The mean radius and mean inverse radius of hydrogen with Debye screening, for l = 1

One particle moves in the 3D continuum with H = −½∇² + V, where V = −exp(−r/50)/r. Its lowest state with angular momentum l = 1 is ψ, with energy E₀. Enclose the mean radius ⟨r⟩ and the mean inverse radius ⟨1/r⟩, using trial functions that are r exp(−κr) times a polynomial of n terms. Bounds are rounded outwards. Widths are taken from the printed bounds; other table entries, intermediate steps and diagnostics use unrounded values.

The bound τ is rounded up, except where it multiplies another number. The table's energies E are rounded up too.

The exponential is at most 1, so V ≥ −1/r, and the second l = 1 level is at least that Coulomb problem's, β = −1/18.

Take the radial trial function φ = g = r exp(−r/2). Averages over the density g²r² are [rᵏ exp(−μr)] = (1/24)(k + 4)!/(1 + μ)^(k + 5). Hφ = hg, with h = 1/r − 1/8 − exp(−r/50)/r. So E = [h] ≈ 1/4 − 1/8 − 0.2309614 ≈ −0.10596, and [h²] ≈ 1/12 − 1/16 + 1/64 − 0.1570537 + 0.05774034 + 0.07408303 ≈ 0.0112280, which before rounding leaves the variance σ² ≈ 1.7085×10⁻⁷. By Temple and Eckart, φ's angle to ψ has tan θ ≤ τ = σ/(β − E) = 0.00041334/0.050406 ≈ 0.0082003.

A small angle alone does not bound an unbounded A. But expanding ⟨ψ|A|φ⟩ about either state shows that their means differ by at most τ(Δ + Δ_ψ), where Δ and Δ_ψ are the standard deviations of A in φ and ψ. For A = r, φ has ⟨A⟩ = 5 and ⟨A²⟩ = 30, so Δ = 2.236. The gap limits ψ's spread: Aψ's excited part has the energy ½⟨A′²⟩, so Δ_ψ² ≤ ⟨A′²⟩/(2(β − E)) ≤ 3.150². So ⟨A⟩ ≤ 5.000 + 0.008200×(2.236 + 3.150) ≈ 5.045. From below, A ≥ 0 is enough (Weinhold): ⟨A⟩ ≥ ⟨ψ|A|φ⟩²/5.000 ≥ (5.000 − 0.008200×2.236)²/(5.000(1 + τ²)) ≈ 4.963.

For A = 1/r, φ has ⟨A⟩ = 1/4 = 0.25 and ⟨A²⟩ = 1/12, so Δ = 0.1443. For l = 1, the kinetic energy T obeys T/2 − 1/r ≥ −1/4, so T ≤ 2(H + 1/4), and Hardy's 1/r² ≤ 8T/9 gives Δ_ψ² ≤ 0.2561 − ⟨A⟩² ≤ 0.4414², with the lower bound found next. So ⟨A⟩ ≤ 0.2500 + 0.008200×(0.1443 + 0.4414) ≈ 0.2549. From below, A ≥ 0 is enough (Weinhold): ⟨A⟩ ≥ ⟨ψ|A|φ⟩²/0.2500 ≥ (0.2500 − 0.008200×0.1443)²/(0.2500(1 + τ²)) ≈ 0.2476.

Each row takes the round κ with the least τ, in a range set by a numerical estimate of ⟨r⟩, with round coefficients up to n = 2 and Ritz vectors beyond, all evaluated in exact rationals. The times leave out the search:
n | κ | ms | E | σ | τ | ⟨r⟩ in φ | in ψ | ⟨1/r⟩ in φ | in ψ
1 | 1/2 | 0.3 | −0.105961 | 0.000413 | 0.00821 | 5.000 | [4.963, 5.045] | 0.2500 | [0.2476, 0.2549]
2 | no smaller τ found | – | – | – | – | – | – | – | –
3 | 1/2 | 3 | −0.105963 | 4.49×10⁻⁶ | 8.90×10⁻⁵ | 5.02234 | [5.02194, 5.02283] | 0.249068 | [0.249042, 0.249121]
4 | 1/2 | 2 | −0.105963 | 1.39×10⁻⁶ | 2.77×10⁻⁵ | 5.02234 | [5.02221, 5.02250] | 0.249068 | [0.249060, 0.249085]

The last intervals are 0.0058% and 0.010% of their middles wide. Finite differences (uncertified) give ⟨r⟩ = 5.022 and ⟨1/r⟩ = 0.2491, and the rest of the spectrum from −0.0379, so β keeps 74% of the gap. The worked φ's true tan θ is 0.0052, against 0.0083. For ⟨r⟩, the true Δ_ψ is 2.25, against the last row's bound of 3.15.